Is there a gap in a weighted Motzkin chain?

Each site of an infinite chain has the states |0⟩, |u⟩, |d⟩, and H = Σhᵢ, where hᵢ acts on 2 consecutive sites as P₁ + P₂ + P₃, with orthogonal projectors on
P₁: |0u⟩ − |u0⟩
P₂: |d0⟩ − 4|0d⟩
P₃: |00⟩ − 3|ud⟩
Bound Δ, the infimum of the positive spectrum over all finite defects and domain walls between zero-energy states.

Lower bounds on the levels εₘ are rounded down.

The moves conserve the count N(u) − N(d). Up to period 3, the repeating patterns on which no term acts are u and d.

On 3 sites, h₁+h₂ splits the strings on which it acts into connected classes:
000 0ud u0d ud0: [[34,−51,0,−51], [−51,238,−85,0], [0,−85,245,−40], [−51,0,−40,163]]/170, characteristic polynomial 3400x⁴ − 13600x³ + 17056x² − 6912x + 81, eigenvalues 0.0121, 0.913, 1.09, 1.99
00u 0u0 u00 uud udu: [[6,−5,0,0,−3], [−5,10,−5,0,0], [0,−5,6,−3,0], [0,0,−3,9,0], [−3,0,0,0,9]]/10, characteristic polynomial x(20x² − 30x + 9)(20x² − 50x + 29), eigenvalues 0, (15 − 3√5)/20, (25 − 3√5)/20, (15 + 3√5)/20, (25 + 3√5)/20
00d 0d0 udd d00 dud: [[177,−40,−51,0,0], [−40,170,0,−40,0], [−51,0,153,0,0], [0,−40,0,27,−51], [0,0,0,−51,153]]/170, characteristic polynomial x(14450x⁴ − 57800x³ + 84455x² − 53310x + 12213), eigenvalues 0, 0.610, 0.940, 1.06, 1.39
0uu u0u uu0: [[1,−1,0], [−1,2,−1], [0,−1,1]]/2, eigenvalues 0, 1/2, 3/2
0du d0u du0: [[32,−8,0], [−8,19,−17], [0,−17,17]]/34, characteristic polynomial x(34x² − 68x + 33), eigenvalues 0, (34 − √34)/34, (34 + √34)/34
0dd d0d dd0: [[16,−4,0], [−4,17,−4], [0,−4,1]]/17, eigenvalues 0, 13/17, 21/17

Lower bounds. Let εₘ be the least nonzero level of m consecutive terms with open ends. Terms more than 1 apart commute, so their products are ≥ 0, and ‖h‖ ≤ 1. Squaring the block and adding its translates, as Knabe did, then gives Δ ≥ (mεₘ − 1)/(m − 1), which no length below makes positive. A semidefinite program also looks for a γ for which H² − γH splits into positive m-term pieces and positive distant products, so Δ ≥ γ.
m | largest matrix | εₘ ≥ | in the class of | unknowns in the program | γ | seconds
2 | 5 | 0.0120 | 000 | 3 | fails (≈ −0.35) | 0.02
3 | 12 | 0.00654 | 000u | 39 | fails (≈ −0.036) | 0.04
4 | 30 | 0.00408 | 000uu | 333 | fails (≈ −0.0088) | 0.1
5 | 76 | 0.00278 | 000uuu | – | not run | 0.05
6 | 196 | 0.00201 | 000uuuu | – | not run | 0.2

Upper bounds. H maps a finite defect in such patterns only to other shapes and positions of it, and any positive level among these is at least Δ (z is the Bloch phase per step, tried at ±1). A search of hundreds of defects for low levels gave these examples:
- …ddd 0 ddd… only hops, in steps of 1. On it 17H = 17 − 4z − 4z⁻¹. At z = 1 this is 9/17.
- …uuu 0 uuu… only hops, in steps of 1. On it 2H = 2 − z − z⁻¹. Its rank is 0 at z = 1 but 1 at z = −1. So a band rises continuously from zero, as about 0.50 times the squared change in wave number.

Hence Δ = 0, and no block of any length could give a positive bound.